Free energy of an odd eight-vertex model on the square lattice

Each edge of the infinite square lattice is empty (0) or carries a bond (1). A vertex has Boltzmann weight 3 with one bond; 2 with three bonds; and is otherwise forbidden. Bound κ = lim Z^(1/N), where Z sums these weights on a rectangle of N vertices, with the outgoing edges free. The free energy per vertex is −kT ln κ.

Bounds are rounded outwards (lower ones down, upper ones up), and the gaps between them come from the printed numbers.

Let λₙ and μₙ be the growth factors of Z per row on an open strip and on a cylinder, with rows of n vertices. Building Z column by column instead uses a matrix S that is symmetric, because the weights are mirror symmetric. Rayleigh's principle for S, with half of a strip as trial vector, gives κ^(n−m) ≥ λₙ/λₘ for even m < n, and tr Sⁿ gives κⁿ ≤ μₙ for even n (Calkin–Wilf).

Each growth factor is the top eigenvalue of a transfer matrix T, in which a row stands for the n edges that lead to the next. Rows equivalent under spatial symmetry form one class. Entry (i, j) sums the weights of all rows of class j that can follow one of class i. Rows that are forbidden, or that nothing can follow, are left out.

With no vertices a row is one free edge, so λ₀ = 2.
Strip of 1, on 0, 1: T = [6 5; 5 4], so λ₁ = 5 + √26 ≈ 10.099.
Strip of 2, on 00, 01, 11: T = [18 30 13; 15 25 10; 13 20 8] has the characteristic factor x³ − 51x² − 25x + 25, so λ₂ ≈ 51.476.
Cylinder of 2, joined both ways round, on 00, 01, 11: T = [18 0 13; 0 25 0; 13 0 8] has the characteristic factor x² − 26x − 25, so μ₂ = 13 + √194 ≈ 26.928.
Strip of 3, on 000, 001, 010, 011, 101, 111: T = [54 90 45 78 36 35; 45 72 39 65 30 26; 45 78 36 60 35 24; 39 65 30 48 26 20; 36 60 35 52 24 20; 35 52 24 40 20 16] maps (34, 28, 28, 23, 23, 19) to (8903, 7317, 7363, 6068, 6012, 5002), so 7317/28 ≤ λ₃ ≤ 6068/23. Numerically, λ₃ ≈ 262.29.
Cylinder of 3, on 000, 001, 011, 111: T = [0 135 0 35; 45 0 95 0; 0 95 0 20; 35 0 60 0] has the characteristic factor x⁴ − 17525x² + 390625, so μ₃ ≈ 132.30.
Strip of 4, on 0000, 0001, 0010, 0011, 0101, 0110, 0111, 1001, 1011, 1111: T = [162 270 270 234 216 117 210 117 180 97; 135 225 225 180 180 105 175 90 150 70; 135 225 225 195 195 90 150 90 175 60; 117 180 195 169 156 72 120 72 130 52; 108 180 195 156 169 78 120 78 130 48; 117 210 180 144 156 72 120 97 120 52; 105 175 150 120 120 60 100 70 100 40; 117 180 180 144 156 97 140 72 120 52; 90 150 175 130 130 60 100 60 100 40; 97 140 120 104 96 52 80 52 80 32] maps (9, 7, 7, 6, 6, 6, 5, 6, 5, 4) to (11680, 9600, 9650, 7950, 7925, 8005, 6600, 7895, 6525, 5445), so 11680/9 ≤ λ₄ ≤ 9650/7. Numerically, λ₄ ≈ 1336.5.
Cylinder of 4, on 0000, 0001, 0011, 0101, 0111, 1111: T = [162 0 468 216 0 97; 0 450 0 0 325 0; 117 0 313 156 0 52; 108 0 312 169 0 48; 0 325 0 0 200 0; 97 0 208 96 0 32] has the characteristic factor x² − 676x + 625, so μ₄ = 338 + 11√939 ≈ 675.07.

Each eigenvalue lies between a Rayleigh quotient and the largest ratio (Tv)ᵢ/vᵢ of a positive vector (Collatz–Wielandt), and what follows uses those enclosures unrounded, or the exact values. The table takes the best m, and gives the least gap so far in ln κ over the estimated entropy, Δ ≈ 0.657 per vertex.
n | m | κ ≥ | κ ≤ | gap/Δ | time
1 | 0 | 5.0495 | – | – | <0.01 s
2 | 0 | 5.0732 | 5.1893 | 3.4% | <0.01 s
3 | 2 | 5.0954 | – | 2.8% | <0.01 s
4 | 2 | 5.0954 | 5.0973 | 0.057% | <0.01 s
5 | 4 | 5.0955 | – | 0.054% | <0.01 s
6 | 4 | 5.095512 | 5.095556 | 0.0013% | <0.01 s
7 | 6 | 5.095512 | – | 0.0013% | <0.01 s
8 | 6 | 5.0955121 | 5.0955134 | 3.9×10⁻⁵% | <0.01 s
9 | 8 | 5.0955121 | – | 3.9×10⁻⁵% | <0.01 s
10 | 8 | 5.095512109 | 5.095512147 | 1.1×10⁻⁶% | 0.01 s

Parity matters here: λ₂/λ₁ = 5.0972 exceeds κ and μ₃^(1/3) = 5.095468 is below κ. The trial vector may also weight the states 0, 1 along each side of the strip: (6, 5) lifts √(λ₂/λ₀) from 5.073274 to 5.095484, and (6, 5) lifts √(λ₄/λ₂) from 5.095483130 to 5.095512073.

Altogether 1.6283601736 ≤ ln κ ≤ 1.6283601812. With all weights raised to the powers 1 ∓ 0.0002, μ₁₀ gives κ ≤ 5.094522328 and κ ≤ 5.096502171. As ln κ is convex in that power, chords to κ ≥ 5.095512109 bound its slope, the mean log weight per vertex: 0.971322 ≤ ⟨ln w⟩ ≤ 0.971410. So the entropy has 0.656950 ≤ ln κ − ⟨ln w⟩ ≤ 0.657039.